Three spinless fermions in a triple well, in one dimension

Three spinless fermions (ħ = m = 1) move in the continuum on the whole line, in the potential v(x) = −6/cosh²((x + 2.5)/0.75) − 5/cosh²(x/0.75) − 5/cosh²((x − 2.5)/0.75). They have the Gaussian repulsion w(r) = 0.5 exp(−r²). E is the lowest level, and E′ the second level.

Bounds, including those on v and orbital energies, are rounded outwards (lower ones down, upper ones up). Tabulated gaps come from the printed numbers.

Cutting the line at ±8 with Neumann conditions can only lower E, and v ≥ −0.001 outside. With one, two or three particles out there, their repulsion dropped and the rest bounded as below, the energy is at least −7.570 − 0.001 = −7.571, −4.144 − 2 × 0.001 = −4.146 or −3 × 0.001 = −0.003. So a lower bound for |x| < 8 holds on the whole line, up to −7.571.

Inside the cuts, orbitals 1 to 5 have energies of at least −4.1433, −3.4341, −3.3079, −1.4412, −1.0074. Dropping w gives E ≥ −4.1433 − 3.4341 − 3.3079 = −10.8853.

A preliminary trial state gives E ≤ −10.86. Bazley's inequality w ≥ P[P(w + c)⁻¹P]⁻¹P − c holds for any projection P and shift c > 0. If P keeps the orbital products with energy under the cutoff −10.86 + 3c, all others stay at or above −10.86, and a finite matrix gives the bound. Projected singly, the pairs in the orbitals (1,2,3), even or odd under exchange, would trade means for harmonic means:
pair | number | ⟨w⟩ | 1/⟨1/(w + 0.5)⟩ − 0.5
(1,2) odd | 1 | 0.011 − 0.003 ≈ 0.008 | 0.007
(1,3) odd | 1 | 0.0049 − 0.0011 ≈ 0.0038 | 0.0031
(2,3) odd | 1 | 0.1544 − 0.1419 ≈ 0.0125 | 0.0106
First order is about −10.8853 + 0.008 + 0.0038 + 0.0125 ≈ −10.861. The cutoff −9.36 keeps one state and gives −10.865. The best trial state's main configurations in the first eight orbitals have these uncertified weights.
orbitals | energy | in that matrix's lowest state | in the best trial state
(1,2,3) | −4.1433 − 3.4341 − 3.3079 = −10.8853 | 1.0000 | 0.9998
all others | – | under 0.0005 | 0.0002

Rayleigh–Ritz with walls at ±8 gives upper bounds, and gaps are relative to w's effect, 0.0241.
c | cutoff | Neumann states | lower | upper | gap | time
0.5 | −9.36 | 1 | −10.8644 | −10.8605 | 16% | 50 ms
0.7 | −8.76 | 3 | −10.8631 | −10.8606 | 10% | 40 ms
1 | −7.86 | 8 | −10.8621 | −10.8609 | 5.0% | 30 ms
2 | −4.86 | 50 | −10.86137 | −10.86110 | 1.1% | 40 ms
3 | −1.86 | 195 | −10.861207 | −10.861167 | 0.17% | 60 ms
5 | 4.14 | 821 | −10.8611802 | −10.8611779 | 0.0095% | 0.40 s
So −10.8611802 ≤ E ≤ −10.8611779. Even without w, the enclosures of the orbital energies would leave a gap of 1.5×10⁻⁶. Removing particles in turn leaves two particles in [−7.56949, −7.56948], costing 3.2916879 to 3.2917002, then one particle in [−4.14324, −4.14323], costing 3.42624 to 3.42626.

The same method encloses the other states.
state | bound without w (inside the cuts) | main orbitals and weight | lower | upper | minus E
second level | −9.0186 | (1,2,4), 89% | −8.833341 | −8.833293 | [2.0278369, 2.0278872]
third level | −8.8924 | (1,3,4), 90% | −8.710149 | −8.710096 | [2.1510289, 2.1510842]

Other repulsions give:
w | E | E′ − E
0.05 exp(−r²) | [−10.88266, −10.88265] | [1.88472, 1.88475]
0.125 exp(−r²) | [−10.87901, −10.87900] | [1.91102, 1.91109]
0.25 exp(−r²) | [−10.87300, −10.87298] | [1.95268, 1.95287]
0.75 exp(−r²) | [−10.84971, −10.84962] | [2.09165, 2.09266]